Raising a lower bound one Pauli string at a time: the π electrons of para-xylylene with its C6–H13 and C6–H14 bonds stretched to 1.45 Å

para-xylylene (C₈H₈, SMILES C=C1C=CC(=C)C=C1, with its heavy atoms numbered from the left), with its C6–H13 and C6–H14 bonds stretched from 1.08 to 1.45 Å. Bond lengths in Å: C1–C2, C5–C6 1.35; C3–C4, C7–C8 1.34. We keep 8 electrons in 8 localized RHF/6-31G orbitals, and freeze the other 48. Filled in the mean field: 1 = π(C5–C6), 2 = π(C3–C4), 3 = π(C7–C8), 4 = π(C1–C2). Empty: 5 = π*(C5–C6), 6 = π*(C3–C4), 7 = π*(C7–C8), 8 = π*(C1–C2).

We keep only the states in which each of the orbital pairs (1, 5), (2, 6), (3, 7) and (4, 8) holds one up and one down electron. Each electron is then a qubit, which is 0 in the first orbital of its pair and 1 in the second. Qubits 1, 2, 3 and 4 are the pairs' up electrons, and 5, 6, 7 and 8 their down electrons. Leaving out states can only raise the energy, so a lower bound for these qubits is not one for the whole active space. In Pauli strings, with rounded coefficients in millihartree and without its constant or any very small terms, H is defined as the average of this sum and its image under the exchange of qubits 1 ↔ 5, 2 ↔ 6, 3 ↔ 7 and 4 ↔ 8:
21 X1 − 370 Z1 + 2 X2 − 373 Z2 − 2 X3 − 373 Z3 − 22 X4 − 372 Z4 − 26 X1X2 − 2 X1Z2 + 4 Y1Y2 + 2 Z1X2 + 4 Z1Z2 + 26 X1X3 − 2 X1Z3 − 4 Y1Y3 − 2 Z1X3 + 4 Z1Z3 − 15 X1X4 + 130 X1X5 − 14 X1Z5 + 6 Z1Z5 − 8 X1X6 + 3 Z1X6 + 8 X1X7 − 3 Z1X7 − 8 X1X8 − 17 X2X3 − 26 X2X4 − 2 X2Z4 + 4 Y2Y4 + 2 Z2X4 + 4 Z2Z4 + 131 X2X6 + 6 Z2Z6 − 18 X2X7 − 8 X2X8 − 3 X2Z8 + 26 X3X4 + 2 X3Z4 − 4 Y3Y4 + 2 Z3X4 + 4 Z3Z4 + 131 X3X7 + 6 Z3Z7 + 8 X3X8 + 3 X3Z8 + 128 X4X8 + 14 X4Z8 + 6 Z4Z8

E₀ is the lowest eigenvalue of this H. Its energy is linear in the moments, the expectation values of Pauli strings. As H is real, we can take the state to be real, so that strings with an odd number of Y's have moment zero. We also average the state over the exchange, so that a string and its image have the same moment. Minimizing ⟨H⟩ over all values of the moments that meet a chosen set of necessary conditions is a semidefinite program, and gives a lower bound (the moment or sum-of-squares hierarchy, or bootstrap).

The conditions that we impose are:
- Box bounds: every moment is within ±1.
- The square O†O has ⟨O†O⟩ ≥ 0 for every real combination O of the operators in a chosen basis, so that their moment matrix ⟨A†B⟩ is positive semidefinite. The basis can hold 1 and any string on one or two qubits, times i if it has an odd number of Y's. Products follow from X² = Y² = Z² = 1, XY = iZ, YZ = iX and ZX = iY. A moment enters the program when it first appears in H or in a condition, so a larger basis can bring new unknowns. So we test a candidate on the known part of its matrix, leaving out the operators whose products with it are new moments.

This H is small enough to diagonalize, so we do that first. To make a trial state, we take the main kets of the exact lowest state, and optimize and round their amplitudes. This trial state, which we don't normalize, gives an upper bound. Its kets give the qubits in order, with Z = 1 on 0 and Z = −1 on 1.
ψ = 200|00000000⟩ − 35|10001000⟩ − 35|01000100⟩ − 35|00100010⟩ − 34|00010001⟩ + 6|11001100⟩ + 6|10101010⟩ + 6|01100110⟩ + 6|10011001⟩ + 6|01010101⟩ + 6|00110011⟩ + 4|11000000⟩ − 4|10100000⟩ + 4|01010000⟩ − 4|00110000⟩ + 4|00001100⟩ − 4|00001010⟩ + 4|00000101⟩ − 4|00000011⟩ + 2|10010000⟩ + 2|00100100⟩ + 2|01000010⟩ + 2|00001001⟩ − |11101110⟩ − |11011101⟩ − |10111011⟩ − |01110111⟩
Its energy is U ≈ −1539.912, and its correlation energy, counted from its first ket, is 92. By the gap we mean U minus the lower bound, and by a gain or loss a rise or fall of the lower bound. We also use E₀ to judge our progress and decide when to stop.

We start with these operators in the basis:
Basis: 1, Z1, Z2, Z3, Z4, Z5, Z6, Z7, Z8, X1X5, X2X6, X3X7, X4X8
The bound is then −1853.

At each step we look for single operators or small groups that would rule out the current minimizer, and shortlist them, mainly by cheap estimates that use ψ. We try each candidate by solving again, and keep the one that raises the bound most per operator. Those that we show or work through are picked afterwards: the winner, and a sample that favours large gains and violations. Choices are made before rounding, and ties or very near ties are broken arbitrarily. Gains, losses and computed bounds follow from the rounded gaps, so a very small gain or loss shows as zero. Moments, matrix entries, weights and other diagnostics are each rounded from unrounded values, so they can disagree in the last digits, or show as zero when small. Numbers are computed in floating point unless they are called proved. Proved bounds are rounded outwards, and the windows between them come from the printed numbers, as do percentages. By the minimizer we mean the optimal moments, taken near their analytic centre if they aren't unique.

In tables, O combines the new operators, and perhaps some already in the basis, so that its square has a negative average at the minimizer.

Steps 1 to 4, showing only what we keep:
step | gap | add | O | ⟨O†O⟩ | in ψ | gain
1 | 313 | X4 | X4 + Z8 − 1 | −2.9 | 1.1 | 39
2 | 273.9 | X1 | X1 − Z5 + 1 | −2.9 | 1.1 | 39.2
3 | 234.7 | X1X3 | X1X3 + 0.9 X1X5 + 0.9 X3X7 | −2.2 | 2.9 | 33.5
4 | 201.2 | X1X2 | X1 + X1X2 − X1X3 | −3.0 | 3.0 | 38.4

The dual solution is a certificate: it writes ⟨H⟩ as the bound plus nonnegative terms, such as weighted squares. A term's slack is its value in ψ, so the slacks add up to the gap and show where the bound, or ψ, falls short. In a tight certificate, an operator's square can therefore have a large weight only if the operator nearly annihilates ψ. A certificate's split into squares isn't unique, so squares that we quote in different places can come from different splits.

Step 5. The gap is 162.8. We try 29 candidates, and show 7.
Terms with most slack, taking at most one from each block: 26(1 − ⟨X2X4⟩) has 25; 26(1 + ⟨X3X4⟩) has 25.
The off-diagonal moments that lower the minimizer's energy most, relative to ψ, are ⟨X2X4⟩ = 1 (0.04 in ψ; coefficient −26 in ⟨H⟩, counting every term with this moment), ⟨X3X4⟩ = −1 (−0.04 in ψ; coefficient 26 in ⟨H⟩), ⟨X2X7⟩ = 1 (0.02 in ψ; coefficient −18 in ⟨H⟩) and ⟨X2X3⟩ = 0.99 (−0.01 in ψ; coefficient −17 in ⟨H⟩).
add | O | ⟨O†O⟩ | in ψ | gain
X2 | Z1 + X2 − Z8 | −3.0 | 1.2 | 17.5
X6 | Z1 + X6 − Z8 | −3.0 | 1.2 | 11.4
X7 | Z1 − X7 − Z8 | −3.0 | 1.2 | 11.4
X1X4 | X1X2 − X1X3 − X1X4 | −3.0 | 2.9 | 52.3
X2X3 | X2X3 − 0.8 X2X6 − 0.8 | −1.3 | 1.8 | 18.3
iX3Y6 | Z6 − 0.7 Z2 − 0.7 iX3Y6 | −0.82 | 0.56 | 16.5
iY7X8 | iY7X8 + 0.8 Z7 + 0.8 Z8 − 0.9 | −1.8 | 1.4 | 27.0
We keep X1X4. The new certificate has X1X4 in the square of X1X4 − 0.63 X1X2 + 0.63 X1X3 − 0.36 + …, with weight 21, and its cross terms with X1X4 supply all of the coefficient −15 of ⟨X1X4⟩ in ⟨H⟩.

Step 6. The gap is 110.5. We try 30 candidates, and show 9.
Terms with most slack: the square of X1X4 − 0.65 X1X2 + 0.65 X1X3 + 0.18 Z4 + … with weight 20 has 35; 18(1 − ⟨X2X7⟩) has 18; 8.0(1 − ⟨X2X8⟩) has 8.
(a) The minimizer has ⟨Z1X6⟩ = −1 (0.00 in ψ; coefficient 3 in ⟨H⟩), ⟨X2Z8⟩ = 1 (0.00 in ψ; coefficient −3 in ⟨H⟩) and ⟨Z1Z4⟩ = 0.88. For O = Z1 − Z4 + X6,
⟨O†O⟩ = 3 − 2⟨Z1Z4⟩ + 2⟨Z1X6⟩ − 2⟨X2Z8⟩ = 3.00 − 1.76 − 2.00 − 2.00 = −2.76, against 1.2 in ψ.
Adding X6 would bring in 8 new moments, and constrain ⟨X2X8⟩, ⟨Z1X6⟩, ⟨X2Z8⟩, ⟨Z1X2⟩ and ⟨X2Z4⟩, whose box-bound terms have slack 8 + 3 + 3 + 2 + 2 = 18. It gains 9.5.
(b) The minimizer has ⟨X2X4⟩ = 0.75 (0.04 in ψ; coefficient −26 in ⟨H⟩), ⟨X3X4⟩ = −0.75 (−0.04 in ψ; coefficient 26 in ⟨H⟩), ⟨Z4⟩ = 0.94 and ⟨X2X3⟩ = −0.15. For O = X1X4 + 0.7 iX1Y4 − 0.5 X1X2 + 0.5 X1X3,
⟨O†O⟩ = 1.99 − 1.4⟨Z4⟩ − ⟨X2X4⟩ + ⟨X3X4⟩ − 0.5⟨X2X3⟩ = 1.99 − 1.32 − 0.75 − 0.75 + 0.08 = −0.75, against 0.60 in ψ.
Adding iX1Y4 would bring in the new moments ⟨Y1Y4⟩ and ⟨X1Z4X8⟩. It gains 18.3.
Gains from other candidates: X2 → 8.8; X2, X7 and X8 → 44.6; X3 and X6 → 31.4; X7 → 9.5; iY1X2 → 4.8; iX2Y7 → 16.4; iX3Y6 → 16.4.
We keep iX1Y4. To see why iX1Y4 and X1X4 go together, note that iX1Y4|00000000⟩ = −X1X4|00000000⟩. So this ket of ψ is annihilated by iX1Y4 + X1X4. Its square averages to 0.12 in ψ, against 1.0 for iX1Y4 alone. The new certificate has iX1Y4 in the square of X1X4 + 0.92 iX1Y4 − 0.58 X1X2 + 0.58 X1X3 + …, with weight 23.

Step 7. The gap is 92.2. We try 29 candidates, and show 7.
Off the diagonal, the energy is lowered most by ⟨X2X7⟩ = 1 (0.02 in ψ; coefficient −18 in ⟨H⟩), ⟨X2X3⟩ = 0.78 (−0.01 in ψ; coefficient −17 in ⟨H⟩) and ⟨X2X8⟩ = 1 (−0.01 in ψ; coefficient −8 in ⟨H⟩).
The minimizer has ⟨Y1Y2⟩ = −1 (−0.04 in ψ; coefficient 4 in ⟨H⟩), ⟨Z1X2⟩ = −1 (0.00 in ψ; coefficient 2 in ⟨H⟩), ⟨Z1⟩ = 0.94, ⟨X2⟩ = −0.06 and ⟨X1Z2⟩ = 0.17. For O = iY1X2 − 0.6 Z2 + 0.6 X1X2 − 0.5 X1,
⟨O†O⟩ = 1.97 + 1.2⟨Y1Y2⟩ − 1.2⟨Z1⟩ + ⟨Z1X2⟩ + 0.6⟨X1Z2⟩ − 0.6⟨X2⟩ = 1.97 − 1.20 − 1.13 − 1.00 + 0.10 + 0.04 = −1.22, against 0.80 in ψ.
Adding iY1X2 would bring in the new moments ⟨Z1X2X5⟩, ⟨Z1X2X3⟩ and ⟨Z1X2X4⟩, and constrain ⟨Y1Y2⟩ and ⟨Z1X2⟩, whose box-bound terms have slack 4 + 2 = 6. It gains 4.6.
Other candidates:
add | O | ⟨O†O⟩ | in ψ | gain
X6 | Z1 − Z4 + X6 | −2.8 | 1.2 | 9.5
iX1Y3 | iX1Y3 + 0.6 Z1 + 0.6 X1X3 − 0.6 iX1Y4 | −1.5 | 0.85 | 9.7
X1X6 | X1X6 − 0.9 X1X3 − 0.7 X1X4 + 0.6 X1X2 | −2.1 | 2.2 | 16.7
iY2X7 | Z2 − 0.7 Z6 − 0.7 iY2X7 | −0.82 | 0.56 | 16.4
iY3X6 | Z3 − 0.7 Z7 − 0.7 iY3X6 | −0.82 | 0.56 | 16.4
iX4Y7 | Z7 − 0.7 Z3 + 0.7 iX4Y7 | −0.82 | 0.60 | 7.7
We keep X1X6.

Step 8. The gap is 75.5. We try 29 candidates, and show 8.
(a) The minimizer has ⟨Y1Y3⟩ = 1 (0.04 in ψ; coefficient −4 in ⟨H⟩), ⟨Y3Y4⟩ = 1 (0.04 in ψ; coefficient −4 in ⟨H⟩), ⟨Z3⟩ = 0.94 and ⟨Y1Y4⟩ = −0.03. For O = iX1Y3 + 0.6 Z1 − 0.6 iX1Y4 + 0.5 X1X3,
⟨O†O⟩ = 1.97 − 1.2⟨Y1Y3⟩ − 1.2⟨Y3Y4⟩ − ⟨Z3⟩ + 0.72⟨Y1Y4⟩ = 1.97 − 1.20 − 1.20 − 0.94 − 0.02 = −1.39, against 0.93 in ψ.
Adding iX1Y3 would bring in the new moment ⟨X1Z3X7⟩, and constrain ⟨Y1Y3⟩ and ⟨Y3Y4⟩, whose box-bound terms have slack 4 + 4 = 8. It gains 17.7.
(b) The minimizer has ⟨Y1Y2⟩ = −1 (−0.04 in ψ; coefficient 4 in ⟨H⟩) and ⟨Z2⟩ = 0.94. For O = Y1Y2 − 0.9 Z2 + 1.4,
⟨O†O⟩ = 3.77 + 2.8⟨Y1Y2⟩ − 2.52⟨Z2⟩ = 3.77 − 2.80 − 2.37 = −1.40, against 1.3 in ψ.
Adding Y1Y2 would bring in 10 new moments, and constrain ⟨Y1Y2⟩, whose box-bound term has slack 4. It gains 5.1.
Gains from other candidates: iY1, X1Z4 and X1X7 → 33.6; X3 → 7.7; X6 → 7.4; X7 → 9.7; X1Z4, X1Z5 and X1X7 → 33.6; X2X7 → 12.8.
We keep iX1Y3. Note that iX1Y3|00000000⟩ = −X1X3|00000000⟩. So this ket of ψ is annihilated by iX1Y3 + X1X3. Its square averages to 0.12 in ψ, against 1.0 for iX1Y3 alone. The new certificate has iX1Y3 in the square of X1X3 + 0.95 iX1Y3 − 0.33 X1X6 + 0.08 Z1 + …, with weight 25, and its cross terms with iX1Y3 supply all of the coefficient −4 of ⟨Y1Y3⟩ in ⟨H⟩.

Step 9. The gap is 57.8. We try 29 candidates, and show 8.
(a) The minimizer has ⟨X3X8⟩ = −1 (0.01 in ψ; coefficient 8 in ⟨H⟩) and ⟨Z4⟩ = 0.92. For O = X1X4 + 0.7 iX1Y4 + 0.7 X1X7,
⟨O†O⟩ = 1.98 − 1.4⟨Z4⟩ + 1.4⟨X3X8⟩ = 1.98 − 1.29 − 1.40 = −0.71, against 0.68 in ψ.
Adding X1X7 would bring in 8 new moments, and constrain ⟨X3X8⟩, whose box-bound term has slack 8. It gains 16.2.
(b) The minimizer has ⟨Z1X3⟩ = 1 (0.00 in ψ; coefficient −2 in ⟨H⟩), ⟨Z1X6⟩ = −1 (0.00 in ψ; coefficient 3 in ⟨H⟩), ⟨X2Z8⟩ = 1 (0.00 in ψ; coefficient −3 in ⟨H⟩), ⟨Z1Z4⟩ = 0.91, ⟨X2X7⟩ = 0.27 and ⟨X3Z4⟩ = −1. For O = Z1 − Z4 − 0.9 X3 + 0.9 X6,
⟨O†O⟩ = 3.62 − 2⟨Z1Z4⟩ − 1.8⟨Z1X3⟩ + 1.8⟨Z1X6⟩ + 1.8⟨X3Z4⟩ − 1.8⟨X2Z8⟩ − 1.62⟨X2X7⟩ = 3.62 (diagonal) − 9.46 (cross terms) = −5.84, against 1.8 in ψ.
Adding X3 and X6 would bring in 14 new moments, and constrain ⟨Z1X6⟩, ⟨Z1X7⟩, ⟨X2Z8⟩, ⟨X3Z8⟩ and 4 more, whose box-bound terms have slack 3 + 3 + 3 + 3 + 8 = 20. They gain 16.9, and separately they gain 7.8 and 7.2.
Gains from other candidates: iY1 → 6.0; X2 → 8.0; X7 → 9.7; iX1Y2 → 12.4; X1X8 → 16.1; X3X8 → 8.6.
We keep X1X7.

Step 10. The gap is 41.6. We try 29 candidates, and show 10.
Terms with most slack: the square of X1X4 + 0.89 iX1Y4 + 0.43 X1X3 − 0.42 X1X2 + … with weight 32 has 8; 4.0(1 + ⟨Y1Y2⟩) has 3.9; 4.0(1 + ⟨Y2Y4⟩) has 3.9.
(a) The minimizer has ⟨Z1X3⟩ = 1 (0.00 in ψ; coefficient −2 in ⟨H⟩), ⟨X3Z4⟩ = −1 (0.00 in ψ; coefficient 2 in ⟨H⟩) and ⟨Z1Z4⟩ = 0.92. For O = Z1 − X3 − Z4,
⟨O†O⟩ = 3 − 2⟨Z1X3⟩ − 2⟨Z1Z4⟩ + 2⟨X3Z4⟩ = 3.00 − 2.00 − 1.84 − 2.00 = −2.84, against 1.2 in ψ.
Adding X3 would bring in 8 new moments, and constrain ⟨Z1X7⟩, ⟨X3Z8⟩, ⟨Z1X3⟩ and ⟨X3Z4⟩, whose box-bound terms have slack 3.0 + 3.0 + 2.0 + 2.0 = 10.0. It gains 7.6.
(b) The minimizer has ⟨Y1Y2⟩ = −1 (−0.04 in ψ; coefficient 4 in ⟨H⟩), ⟨Y2Y4⟩ = −1 (−0.04 in ψ; coefficient 4 in ⟨H⟩), ⟨Z2⟩ = 0.94 and ⟨Y1Y4⟩ = −0.02. For O = iX1Y2 − 0.6 Z1 + 0.6 X1X2 + 0.6 iX1Y4,
⟨O†O⟩ = 2.08 + 1.2⟨Y1Y2⟩ − 1.2⟨Z2⟩ + 1.2⟨Y2Y4⟩ + 0.72⟨Y1Y4⟩ = 2.08 − 1.20 − 1.13 − 1.20 − 0.01 = −1.46, against 0.85 in ψ.
Adding iX1Y2 would bring in the new moment ⟨Y2Y3⟩, and constrain ⟨Y1Y2⟩ and ⟨Y2Y4⟩, whose box-bound terms have slack 3.9 + 3.9 = 7.8. It gains 14.8.
Gains from other candidates: iY1 → 8.6; X2 → 8.0; X1Z5 → 8.7; X1Z8 → 9.5; Y2Y4 → 4.0; Y5Y6 → 3.8; X6Z8 → 3.2; iY6X8 → 7.9.
We keep iX1Y2. Note that iX1Y2|00000000⟩ = −X1X2|00000000⟩. So this ket of ψ is annihilated by iX1Y2 + X1X2. Its square averages to 0.12 in ψ, against 1.0 for iX1Y2 alone. The new certificate has iX1Y2 in the square of X1X2 + 0.93 iX1Y2 + 0.34 X1X6 − 0.012 Z1 + …, with weight 173, and its cross terms with iX1Y2 supply all of the coefficient 4 of ⟨Y1Y2⟩ in ⟨H⟩.

Step 11. The gap is 26.80. We try 30 candidates, and show 7.
Terms with most slack: 3.0(1 + ⟨Z1X6⟩) has 3.0; 3.0(1 − ⟨Z1X7⟩) has 3.0.
(a) The minimizer has ⟨Z1X3⟩ = 1 (0.00 in ψ; coefficient −2 in ⟨H⟩), ⟨X3Z4⟩ = −1 (0.00 in ψ; coefficient 2 in ⟨H⟩) and ⟨Z1Z4⟩ = 0.92. For O = Z1 − X3 − Z4,
⟨O†O⟩ = 3 − 2⟨Z1X3⟩ − 2⟨Z1Z4⟩ + 2⟨X3Z4⟩ = 3.00 − 2.00 − 1.84 − 2.00 = −2.84, against 1.2 in ψ.
Adding X3 would bring in 8 new moments, and constrain ⟨Z1X7⟩, ⟨X3Z8⟩, ⟨Z1X3⟩ and ⟨X3Z4⟩, whose box-bound terms have slack 3.0 + 3.0 + 2.0 + 2.0 = 10.0. It gains 7.85.
(b) The minimizer has ⟨Z1X7⟩ = 1 (0.00 in ψ; coefficient −3 in ⟨H⟩), ⟨Z1X6⟩ = −1 (0.00 in ψ; coefficient 3 in ⟨H⟩), ⟨X2X3⟩ = −0.02, ⟨X2X7⟩ = 0.04 and ⟨X3X7⟩ = −0.36. For O = X1Z5 − 0.7 X1X3 − 0.7 X1X7 + 0.5 X1X2,
⟨O†O⟩ = 2.23 − 1.4⟨Z1X7⟩ − 1.4⟨Z1X3⟩ + ⟨Z1X6⟩ + 0.98⟨X3X7⟩ − 0.7⟨X2X3⟩ − 0.7⟨X2X7⟩ = 2.23 (diagonal) − 4.17 (cross terms) = −1.94, against 1.9 in ψ.
Adding X1Z5 would bring in 9 new moments, and constrain ⟨Z1X6⟩, ⟨Z1X7⟩, ⟨Z1X2⟩ and ⟨Z1X3⟩, whose box-bound terms have slack 3.0 + 3.0 + 2.0 + 2.0 = 10.0. It gains 10.22.
Gains from other candidates: iY1 → 9.96; iY1, X1Z4 and X1Z5 → 20.69; X1Z4 → 9.33; X2Z4 → 4.08; X7Z8 → 3.94.
We keep X1Z5. Note that X1Z5|00000000⟩ = X1|00000000⟩. So this ket of ψ is annihilated by X1Z5 − X1. Its square averages to 0.12 in ψ, against 1.0 for X1Z5 alone. The new certificate has X1Z5 in the square of Z5 + 0.82 X1Z5 − 0.78 X1 + 0.51 X1X2 − 1.01 + …, with weight 3.6, and its cross terms with X1Z5 supply all of the coefficient 3 of ⟨Z1X6⟩ in ⟨H⟩.

Step 12. The gap is 16.58. We try 29 candidates, and show 7.
Terms with most slack: 3.0(1 − ⟨X2Z8⟩) has 3.0; 3.0(1 + ⟨X3Z8⟩) has 3.0; 2.0(1 − ⟨X2Z4⟩) has 2.0.
(a) The minimizer has ⟨X3Z4⟩ = −1 (0.00 in ψ; coefficient 2 in ⟨H⟩), ⟨Z1X3⟩ = 0.25 and ⟨Z1Z4⟩ = 0.97. For O = Z4 − 0.8 Z1 + 0.8 X3,
⟨O†O⟩ = 2.28 − 1.6⟨Z1Z4⟩ + 1.6⟨X3Z4⟩ − 1.28⟨Z1X3⟩ = 2.28 − 1.55 − 1.60 − 0.32 = −1.19, against 0.86 in ψ.
Adding X3 would bring in 8 new moments, and constrain ⟨X3Z8⟩ and ⟨X3Z4⟩, whose box-bound terms have slack 3.0 + 2.0 = 5.0. It gains 3.94.
(b) The minimizer has ⟨X3Z8⟩ = −1 (0.00 in ψ; coefficient 3 in ⟨H⟩), ⟨Z1X7⟩ = −0.10 and ⟨X3X7⟩ = −0.36. For O = X1Z8 + 0.7 X1X7 + 0.6 X1X3 − 0.6 X1Z5,
⟨O†O⟩ = 2.21 + 1.4⟨X3Z4⟩ + 1.2⟨X3Z8⟩ − 1.2⟨Z1Z4⟩ + 0.84⟨X3X7⟩ − 0.84⟨Z1X3⟩ − 0.72⟨Z1X7⟩ = 2.21 (diagonal) − 4.20 (cross terms) = −1.99, against 0.86 in ψ.
Adding X1Z8 would bring in 7 new moments, and constrain ⟨X2Z8⟩, ⟨X3Z8⟩, ⟨X2Z4⟩ and ⟨X3Z4⟩, whose box-bound terms have slack 3.0 + 3.0 + 2.0 + 2.0 = 10.0. It gains 10.20.
Gains from other candidates: X3, X6 and X7 → 9.38; X7 → 3.95; X1Z4 → 9.81; iY2Z8 → 2.72; Z4X6 → 4.53.
We keep X1Z8. Note that X1Z8|00000000⟩ = X1Z5|00000000⟩. So this ket of ψ is annihilated by X1Z8 − X1Z5. Its square averages to 0.23 in ψ, against 1.0 for X1Z8 alone. The new certificate has X1Z8 in the square of X1Z5 + 0.96 Z8 + 0.9 X1X2 − 0.9 X1X3 − 0.79 X1Z8 + …, with weight 2.1, and its cross terms with X1Z8 supply all of the coefficient 3 of ⟨X3Z8⟩ in ⟨H⟩.

If a square averages to −v at the minimizer, forcing it up to zero should raise the bound by about kv²/2, where k is its stiffness. A new operator often gains more than that, since it allows other squares too. One extra solve gives the stiffness of every square: 1/k = gᵀ(∇²Φ)⁻¹g, where g is the gradient of that average with respect to the independent moments, and Φ = −μ Σ log det is the interior-point solver's barrier, summed over the blocks and scalar inequalities, at the central path's point with μ = gap/200. These estimates can be a poor guide, so we leave them out at steps where box bounds account for much of the gap, and out of a step's table, or its set of worked examples, if that has an estimate far above the gap.

Step 13. The gap is 6.38. We try 29 candidates, and show 7.
Terms with most slack: the square of Z8 + 0.61 X1X2 − 0.61 X1X3 − 1.5 + … with weight 21 has 2.0.
Off the diagonal, the energy is lowered most by ⟨X2X4⟩ = 0.16 (0.04 in ψ; coefficient −26 in ⟨H⟩), ⟨X3X4⟩ = −0.16 (−0.04 in ψ; coefficient 26 in ⟨H⟩) and ⟨X2X6⟩ = −0.355 (−0.338 in ψ; coefficient 131 in ⟨H⟩).
add | lowest eigenvector of the enlarged matrix | eigenvalue −v | eigenvector's square in ψ | k | kv²/2 | gain
X2, iY2Z6 | 0.5 X2 + 0.5 Z1 + 0.4 iY2Z6 − 0.4 Z4 + … | −0.18 | 0.021 | 16 | 0.26 | 0.28
X5 | 0.5 X5 − 0.4 X2X6 − 0.4 X3X7 + 0.4 X1 + … | −0.43 | 0.91 | 1.1 | 0.10 | 0.44
X1X8 | 0.4 X1Z5 − 0.4 X1X4 − 0.4 iX1Y4 − 0.3 X1X8 + … | −0.091 | 0.064 | 240 | 1.0 | 2.33
iY2X6 | 0.7 X2X6 + 0.5 iY2X6 + 0.3 Z2 − 0.2 X3X7 + … | −0.48 | 0.26 | 6.1 | 0.70 | 0.96
iX3Y7 | 0.7 X3X7 + 0.5 iX3Y7 + 0.3 Z7 − 0.2 X2X6 + … | −0.47 | 0.26 | 5.5 | 0.61 | 0.89
iY3X7 | 0.7 X3X7 + 0.5 iY3X7 + 0.3 Z3 − 0.2 X2X6 + … | −0.48 | 0.26 | 6.1 | 0.70 | 0.96
iX6Y8 | 0.7 Z8 − 0.5 Z4 + 0.4 Z6 − 0.1 iX6Y8 + … | −0.019 | 0.033 | 1600 | 0.29 | 0.60
We keep X1X8.

Step 14. The gap is 4.05. We try 29 candidates, and show 6.
Terms with most slack: the square of Z2 + Z3 + 0.72 X1X2 − 3.31 + … with weight 2.4 has 1.7.
add | eigenvector | −v | in ψ | k | kv²/2 | gain
iY4 | 0.7 X4 + 0.5 iY4 + 0.3 X2X6 + 0.3 X3X7 + … | −0.27 | 0.49 | 10 | 0.36 | 0.39
iY4, iY1Z4, Z1X5 | 0.5 X4 − 0.5 X1 − 0.3 iY1Z4 + 0.3 iY4 + … | −0.42 | 0.36 | 4.4 | 0.39 | 0.81
iY2X6 | 0.7 X2X6 + 0.5 iY2X6 + 0.3 Z2 − 0.2 X3X7 + … | −0.49 | 0.27 | 9.0 | 1.1 | 0.96
Z3Z6 | 0.5 Z3Z6 − 0.1 X3X7 + 0.1 Z3 − 0.8 + … | −0.062 | 0.022 | 480 | 0.92 | 0.55
iX3Y7 | 0.7 X3X7 + 0.5 iX3Y7 + 0.3 Z7 − 0.2 X2X6 + … | −0.49 | 0.27 | 8.7 | 1.0 | 0.93
iY3X7 | 0.7 X3X7 + 0.5 iY3X7 + 0.3 Z3 − 0.2 X2X6 + … | −0.49 | 0.27 | 9.0 | 1.1 | 0.96
We keep iY2X6.

Step 15. The gap is 3.09. We try 29 candidates, and show 8.
add | eigenvector | −v | in ψ | k | kv²/2 | gain
X3, iY3Z7 | 0.5 X3 − 0.4 Z1 + 0.4 iY3Z7 + 0.4 Z4 + … | −0.23 | 0.018 | 13 | 0.34 | 0.28
Y1Y6 | 0.6 X1X6 − 0.5 X1Z8 + 0.5 X1Z5 + 0.4 Y1Y6 + … | −0.14 | 0.13 | 38 | 0.37 | 0.23
Y1Y7 | 0.6 X1X7 − 0.5 X1Z5 + 0.5 X1Z8 + 0.4 Y1Y7 + … | −0.13 | 0.14 | 30 | 0.25 | 0.20
iZ2Y5 | 0.8 X1Z5 − 0.3 X1 − 0.3 X1Z8 + 0.2 iZ2Y5 + … | −0.060 | 0.16 | 120 | 0.22 | 0.16
iX3Y7 | 0.7 X3X7 + 0.5 iX3Y7 + 0.3 X4 + 0.2 Z7 + … | −0.43 | 0.36 | 7.0 | 0.65 | 0.76
iY3X7 | 0.7 X3X7 + 0.5 iY3X7 + 0.3 X4 + 0.2 Z3 + … | −0.43 | 0.36 | 8.1 | 0.75 | 0.80
iX4Y8 | 0.7 X4X8 + 0.5 iX4Y8 + 0.4 X1X5 + 0.2 Z8 + … | −0.31 | 0.29 | 1.3 | 0.06 | 0.15
iY4Z8 | 0.7 X4 + 0.5 iY4Z8 + 0.5 X3X7 + 0.1 Z3 + … | −0.29 | 0.39 | 4.0 | 0.17 | 0.34
We keep iY3X7.

Step 16. The gap is 2.286. We try 29 candidates, and show 7.
Off the diagonal, the energy is lowered most by ⟨X4X8⟩ = −0.337 (−0.330 in ψ; coefficient 128 in ⟨H⟩), ⟨X2X4⟩ = 0.064 (0.037 in ψ; coefficient −26 in ⟨H⟩) and ⟨X3X4⟩ = −0.064 (−0.037 in ψ; coefficient 26 in ⟨H⟩).
add | eigenvector | −v | in ψ | k | kv²/2 | gain
iY1 | 0.6 iY1 + 0.5 X1Z5 − 0.3 X1X2 + 0.3 X1X3 + … | −0.24 | 0.085 | 59 | 1.7 | 0.484
X1Z4 | 0.6 X1Z4 − 0.5 X1Z8 − 0.3 X1X2 + 0.3 X1X3 + … | −0.23 | 0.093 | 80 | 2.1 | 0.477
Y1Y6 | 0.6 X1X6 + 0.5 X1Z5 − 0.5 X1Z8 + 0.4 Y1Y6 + … | −0.14 | 0.14 | 40 | 0.39 | 0.246
iZ3Y5 | 0.8 X1Z5 − 0.4 X1 − 0.3 X1Z8 + 0.2 iZ3Y5 + … | −0.059 | 0.13 | 280 | 0.49 | 0.246
iX4Y8 | 0.7 X4X8 + 0.5 iX4Y8 + 0.4 X1X5 + 0.2 Z8 + … | −0.37 | 0.28 | 3.0 | 0.21 | 0.206
iY4X8 | 0.7 X4X8 + 0.5 iY4X8 + 0.4 X1X5 + 0.2 Z4 + … | −0.37 | 0.28 | 3.0 | 0.21 | 0.212
iY5Z8 | 0.7 X1Z5 + 0.4 iY5Z8 − 0.4 X1 − 0.3 X1Z8 + … | −0.19 | 0.13 | 40 | 0.72 | 0.406
We keep iY1.

With 16 operators added, the bound is −1541.714 and the gap is 1.802. We stop here to keep the program small.

A cheaper search takes the candidate with the highest score per operator at each step, without trying the others. Let −v be the lowest eigenvalue that the candidate's block would have at the minimizer, and s the average in ψ of that eigenvector's square. From the same start, each score picks up to 13 operators, and stops sooner if it finds no candidate that fits. These are its picks, and the gap after each:
By the violation v: X2 → 303; X3 → 289.0; X1 → 219.9; X4 → 176.3; X6 → 146.6; X5 → 123.6; X3X4 → 95.9; iX6Y8 → 75.6; iX3Y4 → 71.6; iY1X2 → 56.9; iY1X3 → 44.3; X1X3 → 40.2; X8 → 35.0.
By the relative violation v/(v + s): X2 → 303; X7 → 289.0; Z3Z6 → 288.4; X4 → 232.8; X2Z6 → 232.8; X1 → 180.5; Z6X7 → 180.5; iY7X8 → 153.9; iX2Y4 → 130.5; iY5X7 → 104.0; X4X6 → 93.6; Y2Y4 → 92.6; Z3Z8 → 92.5.
By their product v²/(v + s): X2 → 303; X7 → 289.0; X1 → 234.4; X4 → 180.8; X3 → 146.6; X2X4, X4X6 and X6X8 → 118.1; X5X6 → 94.9; iX6Y8 → 67.0; iY5X6 → 62.3; iY7X8 → 50.4; iY5X7 → 30.3.
The search above left 4.05 after 13 operators.

The sum-of-squares certificate for the conditions that we chose, rounded to rational numbers and verified in exact arithmetic, proves E₀ ≥ −1541.714. These are some of its main squares:
weight | operator | slack
178 | X1X4 + 0.94 iX1Y4 + 0.33 X1X8 − 0.07 X1X2 + … | 0.23
162 | Z1 − 0.37 X1X5 + 0.05 X1Z5 − 1.13 + … | 0.22
153 | X1X3 + 0.94 iX1Y3 + 0.34 X1X7 − 0.04 iX1Y4 + … | 0.23
152 | X1X2 + 0.94 iX1Y2 + 0.34 X1X6 + 0.04 iX1Y4 + … | 0.22
28 | Z2 + 0.37 iY2X6 + 0.11 Z6 − 1.11 + … | 0.14
28 | Z3 + 0.37 iY3X7 + 0.11 Z7 − 1.11 + … | 0.14

With the trial state, we have proved −1541.714 ≤ E₀ ≤ −1539.911, a window of 1.803, or 2.0% of ψ's correlation energy. Our earlier diagonalization gave E₀ ≈ −1540.514, so the lower bound is off by 1.200 and the upper by 0.603.